Two-electron density-matrix bounds for oxamide (C₂H₄N₂O₂) with C–O at 1.5 Å, (10e, 10o)

The model geometry is planar C2h, with these bond lengths in Å: C1–N1, C2–N2 1.34; C1–O1, C2–O2 1.21; C1–C2 1.54; N1–H1, N2–H4 1.01; N1–H2, N2–H3 1.01. Angles: C2–C1–N1 112°, O1–C1–N1 126°, H1–N1–C1 117°, H2–N1–C1 122°. Dihedrals: N2–C2–C1–N1 180°, C2–C1–N1–H1 0°. From there C1–O1 and C2–O2 are set to 1.5 Å, the pieces moving rigidly. H is the Coulomb Hamiltonian of 10 electrons in the 10 natural orbitals of a ¹Ag CASSCF/6-31G solution, with 18 inner orbitals (8 ag, 1 bg, 1 au, 8 bu) kept full. This finite model is defined by its integrals in double precision, and its lower bounds say nothing about the continuum.

Orbitals (C2h labels; main atomic weights):
1 (ag): σ(C1–C2); C 2p 59%, C 2s 35%
2 (bu): σ(C–O); O 2p 54%, C 2p 28%
3 (ag): σ(C–O); O 2p 61%, C 2p 32%
4 (au): π(C–O, C–C); O 2p 65%, C 2p 30%
5 (bg): π(C–O); O 2p 82%, C 2p 17%
6 (au): π*(C–N, C–O); C 2p 48%, O 2p 34%
7 (bg): π*(C–O, C–C); C 2p 65%, O 2p 17%
8 (bu): σ*(C–O, C–C); O 2p 42%, C 2s 27%
9 (ag): σ*(C–O); C 2p 36%, O 2p 34%
10 (bu): σ*(C1–C2); C 2p 69%, C 2s 22%

The determinant Φ with occupations |2222200000⟩ lies at −336.4212 hartree. E is H's lowest singlet eigenvalue, in millihartree (mEh) from there, and −E will be called the correlation energy. How closely does each positivity condition bound E, and what does it forbid?

Energy bounds are rounded outwards (lower ones down, upper ones up). The gaps and percentages that follow come from the printed numbers, and are rounded down where marked ≥.

⟨H⟩ is linear in the one- and two-electron density matrices (the moments), so its minimum under conditions that every state obeys is a lower bound, here certified in interval arithmetic. The minimizing moments are called the optimum. With annihilators a, occupations n = a†a and their total N, ⟨B†B⟩ ≥ 0 for any linear combination B of monomials aa (D), a†a† (Q) or a†a (G). For aaa (T1) or a†aa (T2), the three-electron terms cancel in ⟨B†B + BB†⟩ ≥ 0. The moments are spin-invariant, and obey the sum rules ⟨X(N − 10)⟩ = ⟨XS_z⟩ = 0 for X = 1 or a†a. So the 10 electrons form 15 singlet and 30 triplet pairs, as do the 10 holes. The 719 distinct moments fill blocks of these sizes.
operators | Ag | Bg | Au | Bu
D, Q, spin 0 | 18 | 12 | 12 | 13
D, Q, spin 1 | 8 | 12 | 12 | 13
G, spin 0 | 26 | 24 | 24 | 26
G, spin 1 | 26 | 24 | 24 | 26
T1, spin 1/2 | 83 | 82 | 82 | 83
T1, spin 3/2 | 28 | 32 | 32 | 28
T2, spin 1/2 | 252 | 248 | 248 | 252
T2, spin 3/2 | 111 | 114 | 114 | 111

H couples Φ by V = 165 mEh to a function with occupations |2221111000⟩ that lies Δ = 1169 above it, so those two alone reach about Δ/2 − √(V² + Δ²/4) = −23. Full CI (4,936 ¹Ag functions) gives a state Ψ with the leading weights |2222200000⟩ 0.848, |2221111000⟩ 0.026, |2222020000⟩ 0.016, |2112200110⟩ 0.011, |2220220000⟩ 0.0098, |2212110100⟩ 0.0093 and occupations 1.978, 1.947, 1.939, 1.911, 1.897, 0.123, 0.069, 0.064, 0.051, 0.020. Ψ proves E ≤ −228.28 and is numerically exact, so a lower bound's gap to that is its own slack. Among cheaper upper bounds, CISD (98 functions) gives −201, CISDT (522 functions) gives −205 and CISDTQ (1,694 functions) gives −226.48.

In the ladder, Pauli caps each spin orbital at one electron. An eigenvalue is the least value of a condition's mean square over B with coefficients of norm 1, and the last column has those below −10⁻⁵ of the next two conditions, at each optimum.
conditions | E ≥ | gap | gap over −E | seconds | eigenvalues
D | −8849 | 8620.72 | 3776% | 0.2 | Q −4.0, G −20
D+Pauli | −7119 | 6890.72 | 3019% | 0.2 | Q −1.0, G −6.9
DQ | −3577 | 3348.72 | 1467% | 0.2 | G −4.0, T1 −0.50
DG | −260.2 | 31.92 | 14% | 0.3 | Q −0.056, T1 −0.055
DQG | −253.1 | 24.82 | 11% | 0.4 | T1 −0.013, T2 −0.018
DQG+T1 | −239.35 | 11.07 | 4.8% | 1 | T2 −0.0087
DQG+T2 | −230.69 | 2.41 | 1.1% | 6.8 | –
DQG+T1+T2 | −230.69 | 2.41 | 1.1% | 8.1 | –

D alone lets orbital 2 [σ(C–O)] hold 4.63 electrons, and Pauli closes 20% of the D gap.

The D+Pauli optimum violates Q, for example on orbital 5 [π(C–O)]. For B = a†₅↑a†₅↓, B†B = (1−n₅↑)(1−n₅↓) = 1 − n₅↑ − n₅↓ + n₅↑n₅↓ has the mean 0.023 in Ψ, but −0.679 in that optimum. In all, Q closes 51% of the D+Pauli gap. Imposing this inequality alone gains next to nothing.

The DQ optimum violates G, for example on orbitals 8 [σ*(C–O, C–C)] and 9 [σ*(C–O)]. Take B₁ = a†₉↑a₈↓ and B₂ = a†₈↑a₉↓.
rounded mean of | Ψ | DQ
B₁†B₁ = n₈↓(1−n₉↑) = n₈↓ − n₈↓n₉↑ | 0.025 | −0.387
B₂†B₂ = (1−n₈↑)n₉↓ = n₉↓ − n₈↑n₉↓ | 0.018 | −0.387
B₁†B₂ = a†₈↓a₉↑a†₈↑a₉↓ = −a†₈↑a†₈↓a₉↓a₉↑ | −0.007 | 1.331
The last column's −0.387 for B₁ is already impossible, and the cross term makes it worse. For B = B₁ − B₂, ⟨B†B⟩ = −0.387 − 0.387 − 2×1.331 = −3.436, against 0.057 in Ψ. In all, G closes 99.3% of the DQ gap. Imposing this 2×2 block alone gains next to nothing. All of G on these 2 orbitals gains next to nothing.

The DG optimum violates Q, for example on orbitals 4 [π(C–O, C–C)], 5 [π(C–O)] and 6 [π*(C–N, C–O)]. Take B₁ = a†₆↑a†₆↓, B₂ = a†₅↑a†₅↓ and B₃ = a†₄↑a†₄↓.
rounded mean of | Ψ | DG
B₁†B₁ = (1−n₆↑)(1−n₆↓) = 1 − n₆↑ − n₆↓ + n₆↑n₆↓ | 0.909 | 0.900
B₂†B₂ = (1−n₅↑)(1−n₅↓) = 1 − n₅↑ − n₅↓ + n₅↑n₅↓ | 0.023 | 0.041
B₃†B₃ = (1−n₄↑)(1−n₄↓) = 1 − n₄↑ − n₄↓ + n₄↑n₄↓ | 0.017 | 0.038
B₁†B₂ = a₆↓a₆↑a†₅↑a†₅↓ = a†₅↑a†₅↓a₆↓a₆↑ | −0.126 | −0.157
B₁†B₃ = a₆↓a₆↑a†₄↑a†₄↓ = a†₄↑a†₄↓a₆↓a₆↑ | −0.100 | −0.117
B₂†B₃ = a₅↓a₅↑a†₄↑a†₄↓ = a†₄↑a†₄↓a₅↓a₅↑ | 0.018 | −0.021
For B = B₁ + 3B₂ + 3B₃, the last column gives ⟨B†B⟩ = 0.900 + 9×0.041 + 9×0.038 − 6×0.157 − 6×0.117 − 18×0.021 = −0.411, against 0.237 in Ψ. In all, Q closes 22% of the DG gap. Imposing this 3×3 block alone gains next to nothing. All of Q on these 3 orbitals gains next to nothing.

The DQG optimum violates T1, for example on orbitals 1 [σ(C1–C2)], 7 [π*(C–O, C–C)] and 10 [σ*(C1–C2)]. For B = a₁₀↑a₇↑a₁↓ (braces are anticommutators), {B†, B} = n₁↓n₇↑n₁₀↑ + (1−n₁↓)(1−n₇↑)(1−n₁₀↑) = 1 − n₁↓ − n₇↑ − n₁₀↑ + n₁↓n₇↑ + n₁↓n₁₀↑ + n₇↑n₁₀↑ has the mean 0.003 in Ψ, but −0.002 in that optimum. In all, T1 closes 55% of the DQG gap. Imposing this inequality alone gains next to nothing. All of T1 on these 3 orbitals gains next to nothing.

The DQG optimum violates T2, for example on orbitals 1 [σ(C1–C2)], 5 [π(C–O)] and 10 [σ*(C1–C2)]. For B = a†₅↓a₁₀↑a₁↓, {B†, B} = n₁↓(1−n₅↓)n₁₀↑ + (1−n₁↓)n₅↓(1−n₁₀↑) = n₅↓ − n₁↓n₅↓ + n₁↓n₁₀↑ − n₅↓n₁₀↑ has the mean 0.0037 in Ψ, but −0.0018 in that optimum. In all, T2 closes 90% of the DQG gap. Imposing this inequality alone gains next to nothing. All of T2 on these 3 orbitals gains next to nothing.

T2 closes 78% of the DQG+T1 gap. Its eigenvalue −0.0087 at that optimum belongs to B = 0.26 a†₅↑a₆↑a₄↑ + 0.23 a†₇↓a₆↓a₆↑ + 0.22 a†₃↑a₈↑a₄↑ + 0.19 a†₂↑a₈↑a₅↑ + 0.18 a†₄↑a₆↑a₅↑ + …

The optima's moments, here and above, are uncertified. In this selection, n with no arrow counts both spins, and S is an orbital's spin.
rounded mean of | Ψ | DQG+T1+T2 | DQG+T1 | DQG | DQ
n₁ | 1.978 | 1.977 | 1.974 | 1.968 | 1.000
n₂ | 1.947 | 1.944 | 1.943 | 1.939 | 1.000
n₃ | 1.939 | 1.936 | 1.929 | 1.932 | 1.000
n₄ | 1.911 | 1.910 | 1.906 | 1.896 | 1.000
n₅ | 1.897 | 1.895 | 1.886 | 1.869 | 1.000
n₆ | 0.123 | 0.126 | 0.139 | 0.161 | 1.000
n₇ | 0.069 | 0.070 | 0.071 | 0.076 | 1.000
n₈ | 0.064 | 0.068 | 0.075 | 0.074 | 1.000
n₉ | 0.051 | 0.053 | 0.054 | 0.057 | 1.000
n₁₀ | 0.020 | 0.021 | 0.023 | 0.028 | 1.000
a†₆↑a†₆↓a₅↓a₅↑ | −0.126 | −0.127 | −0.133 | −0.157 | −0.137
a†₆↑a†₆↓a₄↓a₄↑ | −0.100 | −0.100 | −0.107 | −0.103 | 0.260
a†₁₀↑a†₁₀↓a₁↓a₁↑ | −0.072 | −0.073 | −0.076 | −0.083 | −0.008
S₄·S₅ | −0.022 | −0.022 | −0.021 | −0.025 | 0.114
S₆·S₇ | −0.022 | −0.021 | −0.019 | −0.023 | 0.685

So −230.69 ≤ E ≤ −228.28. CISD provably holds at least 201/253.1 ≥ 79.4% of the correlation energy by DQG, and 201/230.69 ≥ 87.1% by DQG+T1+T2.